Ground-state energy of soft matter in 5 dimensions with the flat-topped repulsion exp(−(r/0.94)³)

Identical classical particles lie in 5 dimensions at mean density 1, with the pair energy v(r) = exp(−(r/0.94)³). They may coincide. Bound e₀, the infimum of the energy per particle e over all periodic configurations, with any cell and any number of particles in it.

Bounds are rounded outwards (lower ones down, upper ones up). Unless stated otherwise, gaps come from the printed bounds, and shares of the gap are rounded so that they add up.

Poisson summation gives, for any smooth and rapidly falling radial h,
e = [ĥ(0) − h(0)]/2 + ½ Σ n (v − h)(r) + ½ Σ m ĥ(k),
where n is the mean number of partners at distance r, m ≥ 0 is the Bragg intensity at |k| > 0 (1 for each reciprocal vector of a lattice), and transforms use exp(−2πik·x). The first term is Cohn and Kumar's bound if h ≤ v and ĥ ≥ 0. Numerically v̂(0) = 5.812, and v̂ dips to −0.032 at k = 1.03, so h = v isn't allowed. The D₅* crystal has its first Bragg shell at 1.231, and putting that at the dip would take (1.231/1.03)⁵ = 2.4 particles per site.

The best trial crystal from a wider scan, and four of its rivals, with each pair on a site costing v(0) = 1. Both v and e use the unrounded r, and e covers all shells, with the tail bounded.
crystal | per site | first three r (n) on other sites | v(r) | e, at most
D₅ | 3 | 1.534 (120), 2.169 (270), 2.656 (720) | 0.0130, 4.62×10⁻⁶, 1.6×10⁻¹⁰ | 1.781
D₅* | 3 | 1.431 (30), 1.6 (96), 2.024 (120) | 0.0294, 0.00722, 4.64×10⁻⁵ | 1.791
A₅⁺² | 3 | 1.465 (60), 1.692 (90), 2.238 (180) | 0.0227, 0.00294, 1.38×10⁻⁶ | 1.813
D₅* | 2 | 1.32 (20), 1.475 (64), 1.866 (80) | 0.0629, 0.0210, 0.000400 | 1.816
D₅ | 2 | 1.414 (80), 2 (180), 2.449 (480) | 0.0332, 6.56×10⁻⁵, 2.1×10⁻⁸ | 1.834

A certificate of degree 3. With x = 0.6πr² and y = πk²/0.6, the transform takes x, x², x³ times e⁻ˣ to 2.5 − y, 8.75 − 7y + y², 39.375 − 47.25y + 13.5y² − y³ times 0.6^(−5/2) e⁻ʸ. So
h = (0.996 + 0.175x + 0.041x² − 0.0172x³) e⁻ˣ has
ĥ = 0.6^(−5/2) (1.115 + 0.3507y − 0.1912y² + 0.0172y³) e⁻ʸ.
Interval arithmetic proves h ≤ v and ĥ ≥ 0. It's nearly tight at r = 0 (v = 1.000, h = 0.9960), r = 1.55 (v = 0.01129, h = 0.01114) and k = 1.11 (ĥ = 0.00022). With ĥ(0) = 3.9985 it gives e₀ ≥ 1.50.

Higher degrees, verified in the same way, with the best of five widths. Gaps are relative to the correlation energy, 1.125, by which the upper bound undercuts the 2.906 of uncorrelated particles. The shells (uncertified) are the first with a weight over 0.001 in the relaxed optimum, the cheapest n, m ≥ 0 that obey Poisson's formula to that degree. No configuration need have them.
degree | x/πr² | r (n) | k (m) | lower bound | gap | seconds (for that width)
3 | 0.6 | 0 (1.36), 1.553 (153) | 1.112 (72.6) | 1.523 | 23% | 0.05
7 | 0.6 | 0 (1.63), 1.538 (133), 2.406 (767) | 1.045 (50.9), 1.658 (359) | 1.649 | 12% | 0.06
15 | 0.5 | 0 (1.68), 1.537 (131), 2.337 (544) | 1.035 (48.7), 1.576 (205) | 1.667 | 10% | 0.07
27 | 1 | 0 (1.68), 1.536 (130), 2.333 (530) | 1.035 (48.6), 1.572 (198) | 1.668 | 10% | 0.2
Degree 41 gave no better verified bound. So 1.668 ≤ e₀ ≤ 1.781.

The gap, from unrounded values, shell by shell in the best trial state:
shell | n or m | share of gap
r = 0 | 2 | under 0.1%
r = 1.534 | 120 | under 0.1%
r = 2.169 | 270 | 10.3%
k = 0.922 | 10 | 52.1%
k = 1.031 | 32 | 0.1%
k = 1.304 | 40 | 32.3%
Farther shells supply 5.2%.

The last h also proves e₀ ≥ 2.168ρ − 0.5 at every density ρ. If no two particles are closer than r₀, h ≤ v is only needed beyond it, and degree 41 gives e ≥ 1.715 for r₀ = 0.2, e ≥ 1.768 for r₀ = 0.3 and e ≥ 1.906 for r₀ = 0.5. So no configuration that keeps all particles 0.5 apart can reach e₀.